Onsager's bound for 8 line charges in a quartic trap

8 classical line charges (or point vortices) move in a plane, each of charge q = 1. A pair at distance r has the energy −qq′ ln r, and the trap gives each particle ρ⁴/4 + 4ρ²/2, where ρ is its distance from the centre. Enclose the lowest energy E₀.

Bounds are rounded outwards (lower ones down, upper ones up). Gaps come from the printed bounds.

Onsager's idea is to smear each charge over a disc of radius a. By Newton's theorem that can only lower the repulsions, and it adds the self-energy q²(1/8 − ½ ln a). The result is a charged fluid, whose energy is convex in its density, so it can't lie below the fluid's equilibrium.

Averaging over the disc takes ρ² to ρ² + (1/2)a² and ρ⁴ to ρ⁴ + 2a²ρ² + (1/3)a⁴. With a = 0.43 (the best in a scan by steps of 0.01), a disc in the well W = ρ⁴/4 + 3.8151ρ²/2 thus has the true trap energy plus 0.1792020. In equilibrium Gauss's law puts the charge y = ρW′ = ρ⁴ + 3.8151ρ² within ρ, so the fluid runs from ρ = 0 to R = 1.22638, where y = 8. Its energy ∫ (−y ln ρ + W) dy is the rise of 0.1875ρ⁸ + 2.22548ρ⁶ + 5.45812ρ⁴ between them, less 32 ln R, which is 14.34717 with the unrounded edges and coefficients. Correcting 8 trap energies, and removing 8 self-energies of 0.5469850, gives E₀ ≥ 8.5376. These other radii do worse:
a | coefficient of ρ²/2 | outer edge | self-energy | lower bound
0.13 | 3.9831 | 1.211 | 1.1451 | 5.596
0.23 | 3.9471 | 1.215 | 0.8598 | 7.478
0.33 | 3.8911 | 1.22 | 0.6793 | 8.305
0.53 | 3.7191 | 1.235 | 0.4424 | 8.347
0.63 | 3.6031 | 1.246 | 0.356 | 7.823
0.83 | 3.3111 | 1.273 | 0.2182 | 5.988
In every row, the inner edge is 0.

The best of 300 numerical descents gives 8.5376 ≤ E₀ ≤ 8.6235. Its particles lie at these ρ:
fluid | crystal | 2a | median distance to the nearest particle
0.00–1.23 | 1 at 0.00, 7 at 0.91 | 0.86 | 0.79

Overlapping discs account for 1.4% of the gap (uncertified, from unrounded values): 7 pairs within 0.86, the closest at 0.79. The rest is the smeared crystal's energy above the fluid's. Relative to Σq² = 8, the gap is 1.1%.